Levels of a power plus a logarithm, bounded by its classical partition function

In the continuum in three dimensions, H = −∇² + V(r) (ħ = 1, mass ½), with V(r) = r² + 15 ln r. Bound the lowest level E for ℓ = 2, 3, 5, 8 and 10, from integrals of the Boltzmann factor e^(−tV). Errors, in brackets, are relative to the kinetic energy.

Bounds are rounded outwards (lower ones down, upper ones up). Errors come from the printed numbers, unless stated otherwise.

Dividing out r^ℓ makes each of these levels a ground state in D = 3 + 2ℓ dimensions. There the classical partition function is Z = cJ/t^(D/2), with J = ∫r^(D−1) e^(−tV) dr and c = 2^(1−D)/Γ(D/2). Golden–Thompson gives e^(−tE) ≤ Z for every t (Symanzik's bound). One can instead bound the kinetic energy by the density's entropy (log-Sobolev), and then use Gibbs' variational principle. That raises the bound to E ≥ (D ln(e/2) − ln Z)/t, which is exact for an oscillator. For comparison, Hardy's inequality gives E ≥ min[V + 0.25(D − 2)²/r²]. From above, ψ = e^(−tV/2) has the energy ⟨V⟩ + 0.25t²⟨V′²⟩, where V′ = 15/r + 2r. Integrals are enclosed in interval arithmetic, and errors are measured from the middle of a validated node count's interval.

For ℓ = 2, D = 7, c = 1/(120√π) and 11.416 < E < 11.417, with a kinetic energy near 8.90.
- Hardy's inequality gives the minimum of V + 6.25/r², at r ≈ 0.87, so E ≥ 6.92 (51%).
- Symanzik, at t = 0.39: J ≈ 1.331 and ln Z ≈ −1.778, so E ≥ 4.55 (77%).
- Log-Sobolev, at t = 0.37: J ≈ 1.296, so tE is at least about 2.148 + 1.621, and E ≥ 10.18 (14%). Numerically, Gibbs' step causes 88% of the unrounded error.
- The trial state, at t = 0.29: ⟨V⟩ ≈ 12.794 and ⟨V′²⟩ ≈ 279.05, so E ≤ 18.67 (82%).

The log-Sobolev bound in the other sectors:
ℓ | c | t | J | ln Z | lower
3 | 1/(1680√π) | 0.45 | 1.156 | −4.261 | 15.60 (7.8%)
5 | 1/(665280√π) | 0.57 | 1.951 | −9.658 | 23.94 (3.0%)
8 | 1/(17643225600√π) | 0.68 | 27.66 | −17.182 | 33.84 (1.1%)
10 | 1/(28158588057600√π) | 0.72 | 528.34 | −21.4937 | 39.654 (0.62%)

The other two lower bounds, the trial state's upper bound, and the true level with its uncertified kinetic energy:
ℓ | Hardy | Symanzik | trial state | E between | ⟨T⟩
3 | 12.67 (38%) | 9.72 (69%) | 20.41 (42%) | 16.346 and 16.347 | 9.63
5 | 21.3 (26%) | 17.3 (62%) | 25.9 (14%) | 24.282 and 24.283 | 11.3
8 | 31.4 (19%) | 25.9 (58%) | 34.60 (4.3%) | 33.991 and 33.992 | 14.0
10 | 37.3 (15%) | 30.8 (56%) | 40.14 (2.4%) | 39.7528 and 39.7529 | 15.9

Hardy beats Symanzik for ℓ = 2, 3, 5, 8 and 10, but never beats log-Sobolev here.